Spin conditions in density-matrix bounds: HNCl⁻ with Cl–N–H at 120°, (4e, 4o)

The model geometry is Cs, with these bond lengths in Å: N–Cl 1.86; N–H 1.04. Angle: H–N–Cl 96°. From there the angle Cl–N–H is set to 120°. H is the Coulomb Hamiltonian of 4 electrons in the 4 natural orbitals of a CASSCF/def2-SVP solution, averaged equally over ³A′ and ¹A′, with 11 inner orbitals (8 a′, 3 a″) kept full. This finite model is defined by its integrals in double precision, and its lower bounds say nothing about the continuum.

Orbitals (Cs labels; main atomic weights):
1 (a′): σ(N–H); N 2p 38%, H 1s 38%
2 (a′): mixed; N 2p 53%, Cl 3p 26%
3 (a′): σ*(N–Cl); N 2p 55%, Cl 3p 29%
4 (a′): σ*(N–H); H 1s 52%, N 2p 37%

The determinant Φ with occupations |2110⟩ and unpaired spins up lies at −514.0904 hartree. E is H's lowest triplet eigenvalue, in millihartree (mEh) from there, and −E will be called the correlation energy. How much does each way of imposing the spin tighten the lower bound, and can the bounds order the triplet and the singlet of this H?

Energy bounds are rounded outwards (lower ones down, upper ones up). The gaps and percentages that follow come from the printed numbers, and are rounded up where marked ≤.

⟨H⟩ is linear in the one- and two-electron density matrices (the moments), so its minimum under conditions that every state obeys is a lower bound, here certified in interval arithmetic. The minimizing moments are called the optimum. With annihilators a, occupations n = a†a and their total N, ⟨B†B⟩ ≥ 0 for any linear combination B of monomials aa (D), a†a† (Q) or a†a (G). For aaa (T1) or a†aa (T2), the three-electron terms cancel in ⟨B†B + BB†⟩ ≥ 0. T2′ is ⟨B†B + CC†⟩ ≥ 0, where C is of type a†aa and B adds single annihilators to it.

Full CI (15 ³A′ functions) gives a state Ψ with the leading weights |2110⟩ 0.985, |0112⟩ 0.0079, |1120⟩ 0.0023, |1201⟩ 0.0020, |1012⟩ 0.0011, |0211⟩ 0.00050 and occupations 1.977, 1.001, 1.000, 0.022. Ψ proves E ≤ −19.373 and is numerically exact, so a lower bound's gap to that is its own slack. The lowest singlet (¹A′, led by |2200⟩ 0.961, |2020⟩ 0.018) is at most −154.136 and the lowest quintet (⁵A′, led by |1111⟩ 1.00) is at most 621.1.

With only ⟨X(N − 4)⟩ = 0, for X = 1 or a†a, every spin is admitted, so the singlet caps the bound at −154.136. ⟨X(S_z − 1)⟩ = 0 admits every S ≥ 1. ⟨S²⟩ = 2 on spin-averaged moments admits mixtures, such as 2/3 singlet and 1/3 quintet (2/3×0 + 1/3×6 = 2). Those trial states give 2/3×(−154.136) + 1/3×621.1 ≈ 104.3, which is above E, so this mixture does no harm. One can also fix ⟨S²⟩ together with any S_z of the triplet. In the top component, S_z = 1, which is Ψ's and has 3 ↑ and 1 ↓ electrons, ⟨S₋S₊⟩ = 2 − 1×2 = 0, so ⟨XS₊⟩ = 0 as well.

Lower bounds on E, with gaps over the correlation energy:
imposed | moments | DQG | DQG+T1 | DQG+T1+T2′ | seconds | ⟨S²⟩ at DQG
no spin | 86 | −156.5 (708%) | −154.3 (696%) | −154.2 (696%) | 0.03/0.05/0.2 | 0.01
S², averaged | 86 | −24.55 (27%) | −19.602 (1.2%) | −19.380 (0.036%) | 0.04/0.04/0.1 | 2.00
S_z = 1 alone | 198 | −19.374 (≤ 0.0052%) | −19.374 (≤ 0.0052%) | −19.374 (≤ 0.0052%) | 0.06/0.07/0.2 | 2.00
S², S_z = 0 | 198 | −24.30 (25%) | −19.436 (0.33%) | −19.374 (≤ 0.0052%) | 0.08/0.1/0.4 | 2.00
S², S_z = 1, S₊ | 198 | −19.374 (≤ 0.0052%) | −19.374 (≤ 0.0052%) | −19.374 (≤ 0.0052%) | 0.07/0.1/0.3 | 2.00

The top component closes 99.98% of the averaged DQG gap. In a true triplet, the projection theorem gives that component's n↑, n↓ = n/2 ± 1/2 ⟨s·S⟩ for an orbital with occupation n and spin s. At the DQG optima (uncertified):
orbital | n↑, n↓ in Ψ | top component | averaged n | averaged ⟨s·S⟩ | implied n↑, n↓
1 | 0.992, 0.985 | 0.992, 0.985 | 1.965 | 0.016 | 0.991, 0.975
2 | 0.998, 0.003 | 0.998, 0.003 | 1.026 | 0.986 | 1.006, 0.020
3 | 0.997, 0.003 | 0.997, 0.003 | 0.976 | 0.984 | 0.980, −0.004
4 | 0.013, 0.009 | 0.013, 0.009 | 0.034 | 0.014 | 0.024, 0.010
No triplet has n₂↑ = 1.006 or n₃↓ = −0.004.

With averaged moments, the DQG optimum violates T1, for example on orbitals 1 [σ(N–H)], 3 [σ*(N–Cl)] and 4 [σ*(N–H)]. For B = a₄↑a₃↓a₁↑ (braces are anticommutators), {B†, B} = n₁↑n₃↓n₄↑ + (1−n₁↑)(1−n₃↓)(1−n₄↑) = 1 − n₁↑ − n₃↓ − n₄↑ + n₁↑n₃↓ + n₁↑n₄↑ + n₃↓n₄↑ has the mean 0.001 in the averaged Ψ, but −0.004 in that optimum.

With averaged moments, the DQG optimum violates T2, for example on orbitals 2 [mixed] and 4 [σ*(N–H)]. For B = a†₄↓a₄↑a₂↓, {B†, B} = n₂↓n₄↑(1−n₄↓) + (1−n₂↓)(1−n₄↑)n₄↓ = n₄↓ + n₂↓n₄↑ − n₂↓n₄↓ − n₄↑n₄↓ has the mean 0.002 in the averaged Ψ, but −0.004 in that optimum.

The singlet is bounded with averaged moments and ⟨S²⟩ = 0. With the top component's bounds and the two trial energies, that encloses its height above the triplet.
conditions | singlet ≥ | at least | at most
DQG | −155.595 | −155.595 − (−19.373) = −136.222 | −154.136 − (−19.374) = −134.762
DQG+T1 | −154.212 | −154.212 − (−19.373) = −134.839 | −154.136 − (−19.374) = −134.762
DQG+T1+T2′ | −154.139 | −154.139 − (−19.373) = −134.766 | −154.136 − (−19.374) = −134.762
DQG proves that the singlet is the lower of the two in these orbitals, and the last rung pins the splitting to a width of 0.004, or 0.0030% of the trial energies' difference.